Anticommutation bounds for the Kitaev model on a 13-site fragment of the honeycomb lattice

With Pauli matrices X, Y, Z on 13 sites, H is the sum of
XᵢXⱼ on i–j = 2–6, 4–5, 7–8, 9–10, 11–13
3YᵢYⱼ on i–j = 1–4, 2–3, 7–10, 8–11, 12–13
ZᵢZⱼ on i–j = 3–7, 4–8, 6–9, 10–12
Bound its lowest eigenvalue E₀.

Bounds are rounded outwards (lower ones down, upper ones up). Percentages come from the printed bounds.

The 14 terms alone give E₀ ≥ −9×1 − 5×3 = −24. If strings P anticommute in pairs, (Σ cP)² = Σ c². Split H into such groups, and add up their minima:
  X₂X₆ + Z₆Z₉ ≥ −√2
  X₄X₅ + 3Y₁Y₄ ≥ −√10
  X₇X₈ + 3Y₈Y₁₁ + Z₄Z₈ ≥ −√11
  X₉X₁₀ + 3Y₇Y₁₀ + Z₁₀Z₁₂ ≥ −√11
  X₁₁X₁₃ + 3Y₁₂Y₁₃ ≥ −√10
  3Y₂Y₃ + Z₃Z₇ ≥ −√10
So E₀ ≥ −√2 − 3×√10 − 2×√11 ≥ −17.535.

Halving some terms between two groups does better:
  0.5X₂X₆ + 1.5Y₂Y₃ ≥ −√2.5
  0.5X₂X₆ + Z₆Z₉ ≥ −√1.25
  X₄X₅ + 3Y₁Y₄ + 0.5Z₄Z₈ ≥ −√10.25
  X₇X₈ + 3Y₈Y₁₁ + 0.5Z₄Z₈ ≥ −√10.25
  X₉X₁₀ + 3Y₇Y₁₀ + Z₁₀Z₁₂ ≥ −√11
  X₁₁X₁₃ + 3Y₁₂Y₁₃ ≥ −√10
  1.5Y₂Y₃ + Z₃Z₇ ≥ −√3.25
So E₀ ≥ −√2.5 − √1.25 − 2×√10.25 − √11 − √10 − √3.25 ≥ −17.384.

From above, take a stabilizer state with Y₁Y₄ = Y₂Y₃ = Y₇Y₁₀ = Y₈Y₁₁ = Y₁₂Y₁₃ = Z₆Z₉ = −1. The other 8 terms average 0, as each anticommutes with one of these (X₂X₆ with Y₂Y₃, X₄X₅ with Y₁Y₄, X₇X₈ with Y₇Y₁₀, X₉X₁₀ with Y₇Y₁₀, X₁₁X₁₃ with Y₈Y₁₁, Z₃Z₇ with Y₂Y₃, Z₄Z₈ with Y₁Y₄, Z₁₀Z₁₂ with Y₇Y₁₀). So E₀ ≤ −5×3 − 1 = −16.

A Lanczos vector on 8192 states certifies E₀ ≤ −16.93337. Relative to that upper bound, the groups are 2.7% off and the stabilizer state 5.5%. A moment bound minimizes ⟨H⟩ requiring only ⟨O†O⟩ ≥ 0, for O in the span of 1 and:
  the 39 single Paulis (14 moments after symmetry): no gain over −24
  the 14 terms, knowing only which anticommute (Lovász): E₀ ≥ −17.337, 2.4% off
  the terms, with their true products (86 moments): E₀ ≥ −17.337, 2.4% off
  + all strings on a site or bond (111 moments, 0.1 s): E₀ ≥ −17.337, 2.4% off
  + products of touching terms (213 moments, 0.1 s): E₀ ≥ −16.9347, 0.0079% off
  + products of any two terms (741 moments, 0.6 s): E₀ ≥ −16.93338, <0.001% off

Uncertified means of each type of term:
term | Lovász | last relaxation | a ground state
XX | −0.335 | −0.268 | −0.268
YY | −0.924 | −0.939 | −0.939
ZZ | −0.451 | −0.378 | −0.378